12 + 12 unequal charges on the sphere S² with the Riesz repulsion 1/r²

24 classical particles lie on the unit sphere in ℝ³: 12 of kind A with charge q = 1 and 12 of kind B with charge q = 3. A pair at chord distance r has the energy qq′ times 1/r². Enclose the lowest total energy E₀.

Bounds are rounded outwards (lower ones down, upper ones up). Unless stated otherwise, gaps come from the printed bounds, and shares of the gap are rounded so that they add up.

With t = x·y = 1 − r²/2, two unit charges have f(t) = 1/(2 − 2t). The zonal polynomials of S² are P₁ = t, P₂ = (3t² − 1)/2, P₃ = (5t³ − 3t)/2, P₄ = (35t⁴ − 30t² + 3)/8, … By the addition theorem, Σ_ij z_i z_j P_k(t_ij) ≥ 0 for any weights z.

First take z = q. Then any h = Σ c_k P_k ≤ f with c₁, c₂, … ≥ 0 gives E₀ ≥ [2304c₀ − 120h(1)]/2, as Σq = 48 and Σq² = 120. That is the Delsarte–Yudin problem for M = 96/5 ≈ 19.2 equal particles. If their low multipoles vanished, a particle's partners would have Σ t^j = M⟨t^j⟩ − 1, with the uniform average ⟨t^j⟩, that is −1, 5.4, −1, 2.84, −1, 1.7429, … The best h of degree m touches f at the nodes t of their Gauss or Radau rule, with weights w, and proves 60 Σ w f. The table uses the unrounded t and w.
m | t (w) | f(t) | lower bound
1 | −0.055 (18.2) | 0.4740 | 517
2 | −1 (4.5), 0.256 (13.7) | 0.2500, 0.6719 | 619
3 | −0.608 (8.92), 0.476 (9.28) | 0.3110, 0.9546 | 698.0
4 | −1 (1.94), −0.351 (9.03), 0.569 (7.23) | 0.2500, 0.3700, 1.161 | 733.1
5 | −0.803 (4.66), −0.117 (7.71), 0.626 (5.83) | 0.2773, 0.4477, 1.338 | 752.2
6 | −1 (0.91), −0.668 (5.07), −0.022 (6.84), 0.642 (5.38) | 0.2500, 0.2998, 0.4891, 1.399 | 756.7

A single h touches f at the same t for all pairs, whatever their charges. Instead give pairs of the kinds a and b their own h_ab = c_ab + Σ G_k[a, b] P_k ≤ f. If the matrices G_k are positive semidefinite, each multipole term T_k = ½ Σ_ij q_i q_j G_k[a_i, a_j] P_k(t_ij) is nonnegative, and E is a constant plus Σ_pairs qq′(f − h_ab) + Σ T_k. A certificate of degree 4, checked in interval arithmetic, is
h_AA = 0.8329 + 1.259 P₁ + 1.061 P₂ + 0.755 P₃ + 0.37 P₄
h_AB = 0.8207 + 1.126 P₁ + 0.877 P₂ + 0.538 P₃ + 0.216 P₄
h_BB = 0.7922 + 1.008 P₁ + 0.725 P₂ + 0.387 P₃ + 0.127 P₄
The G_k pass an exact positivity test, with determinants 0.0012, 9.6×10⁻⁵, 0.0027, 0.00033. The constant is qq′c_ab for each pair, less ½q² Σ_k G_k[a, a] for each particle:
E₀ ≥ 66 × 0.8329 + 432 × 0.8207 + 594 × 0.7922 − 6 × 3.445 − 54 × 2.247 = 738.0726.

Semidefinite programs give the best certificates. The middle columns are the dual optimum's nearest shell with at least 0.05 partners, as t (partners), and are uncertified.
degree | A around A | A around B | B around B | lower bound | seconds
1 | 0.009 (11) | −0.033 (12) | −0.078 (11) | 517 | 0.08
2 | 0.344 (9.07) | 0.286 (8.71) | 0.222 (8.42) | 620 | 0.1
4 | 0.692 (5.65) | 0.611 (4.07) | 0.517 (4.8) | 738.4 | 0.2
6 | 0.806 (2.94) | 0.703 (3.08) | 0.57 (3.77) | 769.80 | 0.3
8 | 0.829 (1.01) | 0.72 (3.78) | 0.562 (3.19) | 773.21 | 0.4
13 | 0.816 (0.71) | 0.724 (3.91) | 0.592 (2.48) | 774.67 | 0.7
22 | 0.816 (0.73) | 0.724 (3.89) | 0.591 (2.49) | 774.69 | 1.4

The best of 800 numerical descents (point group C1) has its nearest pairs in these ranges (up to four in a row).
pairs | t (partners) | energy of all such pairs
A around A | 0.82 to 0.78 (1.67), 0.37 to 0.21 (2), 0.09 to −0.03 (2), −0.28 to −0.56 (3.67) | 50.45
A around B | 0.76 to 0.68 (3.33), 0.33 to 0.05 (3), −0.04 to −0.16 (1.33), −0.35 to −0.68 (2.67) | 352.56
B around B | 0.64 to 0.59 (2.67), 0.21 to 0.01 (3), −0.21 to −0.26 (1.33), −0.42 to −0.75 (3) | 372.84
So 774.69 ≤ E₀ ≤ 775.85. Relative to the upper bound, the gap is 2.5% with a single h of degree 6, and with matrices 33% at degree 1, 20% at 2, 4.8% at 4, 0.78% at 6, 0.34% at 8, 0.15% at 13 and 0.15% at 22.

From unrounded values, the last gap comes from T₃ (21%), f − h on BB pairs (16%), f − h on AB pairs (16%), T₅ (7%) and other terms, each no larger (40% in all). In the degree-22 certificate, the top eigenvectors of G₁, G₂, …, times the charges, weight a B 2.47, 2.21, 1.91, 1.57, 1.17, 0.73, 0.2, −0.43 times as much as an A, against the charge ratio 3.